Local-energy lower bounds in the M = 0⁻ sector of charges −3, −1, +4 with masses 1, 1, 12 in a plane

Particles 1, 2 and 3 have charges −3, −1, +4 and masses 1, 1, 12, and move in a continuous plane, with 1/r potentials. With ħ = 1,
H = p₁²/2 + p₂²/2 + p₃²/24 − 12/r₁ − 4/r₂ + 3/r₁₂,
where r₁ and r₂ are measured from particle 3 and p₃ = −p₁ − p₂.
The M = 0⁻ sector has angular momentum 0 and odd parity under reflection. It has no s orbitals, so its continuum starts at E∞ = −29.53846153…, the 2p energy of the pair (1, 3), whose reduced mass is about 0.9231. Bound the bottom E₁ of its spectrum from below without knowing any higher level, with gaps relative to the binding energy B = E∞ − E₁.

Bounds and the final range are rounded outwards (lower ends down, upper ends up). Gaps come from the printed numbers.

Barta's inequality. Every function of the sector is A times a function of r₁, r₂, r₁₂, with A = x₁y₂ − y₁x₂. Take φ = N exp(−S) with N = A, which needn't be normalizable. Writing ψ = φf gives ⟨H⟩ = ∫ |φ|² Σᵢ|∇ᵢf|²/(2mᵢ) + ⟨Hφ/φ⟩, so E₁ is at least the infimum of the local energy Hφ/φ = V + Σᵢ(ΔᵢS − |∇ᵢS|² + 2∇ᵢS·∇ᵢN/N)/(2mᵢ), as the kinetic energy annihilates N. The poles of the potential V cancel if S's slope in each distance is exactly that pair's reduced mass times its attraction, divided by ½ (in a plane) plus the order of N's zero where that pair meets, here (12/13) × 12/1.5, (12/13) × 4/1.5 and −0.5 × 3/1.5. That gives S₀ = (96/13)r₁ + (32/13)r₂ − r₁₂ and, with θᵢ the angle at particle i,
Hφ/φ = −1319/39 + (96/13) cos θ₁ + (32/13) cos θ₂ − (256/169) cos θ₃.
This is least on a straight line, since a stationary triangle would need all three cosines' coefficients to share a strict sign. With particle 1, 2 or 3 in the middle it is −20411/507, −15419/507 or −11387/507, so E₁ ≥ −20411/507. Dropping the repulsion and p₃² gives −320/9, which is better. From above, 140 Hylleraas terms give E₁ ≤ −29.75805, which sets the scale B ≈ 0.2196.

Cubic corrections. Take S = S₀ + P/(ℓ² + r₁² + r₂²) with ℓ = 0.4, where the cubic P leaves those slopes unchanged wherever two particles meet. Hφ/φ is concave in P, so the best P solves a convex problem. Its terms were dropped one at a time, always the one least missed on a sample of triangles. The table admits them in the reverse order, and gives the best bound so far:
term added | E₁ ≥ | gap/B
r₂(r₁² − r₁₂²) | −20411/507 | 48
r₂² | −36.68 | 32
r₁³ | −35.92 | 28
[r₁r₂(r₁ + r₂ − r₁₂) + r₁₂(r₁² + r₂²)/2] | −33.77 | 18
r₁(r₂² − r₁₂²) | −32.95 | 15
r₁₂³ | −32.53 | 13
r₂³ | −31.67 | 8.7
r₁² | −30.698 | 4.3
r₁₂² | −30.528 | 3.5
r₁₂(r₁² − r₂²) | −30.51 | 3.4
With all the terms, ℓ = 0.1 gives −30.8, ℓ = 0.8 gives −30.91, ℓ = 2 gives −32.35 and ℓ = 4 gives −34.45.

Certificates. Clearing denominators turns Hφ/φ − E into a polynomial of degree 11, and its Bernstein coefficients are checked to be nonnegative on boxes of size and shape that cover all triangles, however large. With P's coefficients rounded, which can cost a little,
P = 0.13r₂² − 0.8r₂(r₁² − r₁₂²) proves E₁ ≥ −36.76;
P = 0.3r₂² − 1.3r₁³ − 0.48r₁(r₂² − r₁₂²) − 0.41r₂(r₁² − r₁₂²) + 0.75[r₁r₂(r₁ + r₂ − r₁₂) + r₁₂(r₁² + r₂²)/2] proves E₁ ≥ −33.06;
P = 0.809r₁² + 0.629r₂² − 1.44r₁³ − 1.18r₂³ − 0.61r₁₂³ − 0.628r₁(r₂² − r₁₂²) − 1.25r₂(r₁² − r₁₂²) + 0.884[r₁r₂(r₁ + r₂ − r₁₂) + r₁₂(r₁² + r₂²)/2] proves E₁ ≥ −30.726. On a few triangles, the local energy of S₀ compares as follows with that for the last P, whose three parts use the unrounded slopes:
r₁, r₂, r₁₂ | Hφ/φ for S₀ | S's three slopes | V | terms linear in S | quadratic term | Hφ/φ
0.1, 0.2, 0.2 | −30.20 | 7.82, 3.06, −0.732 | −125.00 | 141.55 | −35.85 | −19.30
0.1, 0.5, 0.4 | −40.26 | 7.50, 2.04, −0.219 | −120.50 | 126.05 | −35.21 | −29.66
0.1, 0.5, 0.6 | −22.46 | 7.56, 2.46, −0.435 | −123.00 | 127.31 | −28.54 | −24.23
0.2, 0.1, 0.1 | −30.41 | 7.87, 2.76, −0.827 | −70.00 | 83.62 | −35.96 | −22.34
0.2, 1, 1 | −30.82 | 7.38, 1.49, 0.00340 | −61.00 | 61.40 | −30.82 | −30.42
0.3, 0.4, 0.5 | −27.42 | 7.22, 2.50, −0.426 | −44.00 | 43.41 | −29.14 | −29.73
0.4, 0.5, 0.1 | −40.26 | 7.03, 1.97, −0.717 | −8.000 | 13.631 | −34.165 | −28.534
0.5, 0.2, 0.4 | −28.74 | 6.65, 2.64, −0.560 | −36.50 | 36.52 | −26.01 | −25.99

What holds the cubic bound down at ℓ = 0.4. The dual optimum (uncertified) is a distribution over the triangles where Hφ/φ is least. Each row merges nearby triangles and shows the heaviest:
weight | r₁, r₂, r₁₂
45% | infinitely large, as 0.06 : 0.99 : 1.00
42% | 0.234, 0.745, 0.845
6% | 0.265, 0.265, ≈ 0 (flat)
3% | ≈ 0, 0.673, 0.673 (flat)
3% | infinitely large, as 1.00 : 1.00 : ≈ 0 (flat)
1% | 0.427, ≈ 0, 0.427 (flat)
< 1% | all others

Higher degrees. Take S = S₀ + P/(ℓ² + r₁² + r₂²)ⁿ, with P of degree 2n + 1 and ℓ from a coarse scan:
n | coefficients | ℓ | E₁ ≥ | gap/B | seconds
1 | 10 | 0.4 | −30.51 | 3.4 | 1
2 | 40 | 0.5 | −29.7922 | 0.16 | 10
3 | 98 | 0.8 | −29.76361 | 0.025 | 80
So −29.76361 ≤ E₁ ≤ −29.75805. The binding energy lies between 0.21958 and 0.22515.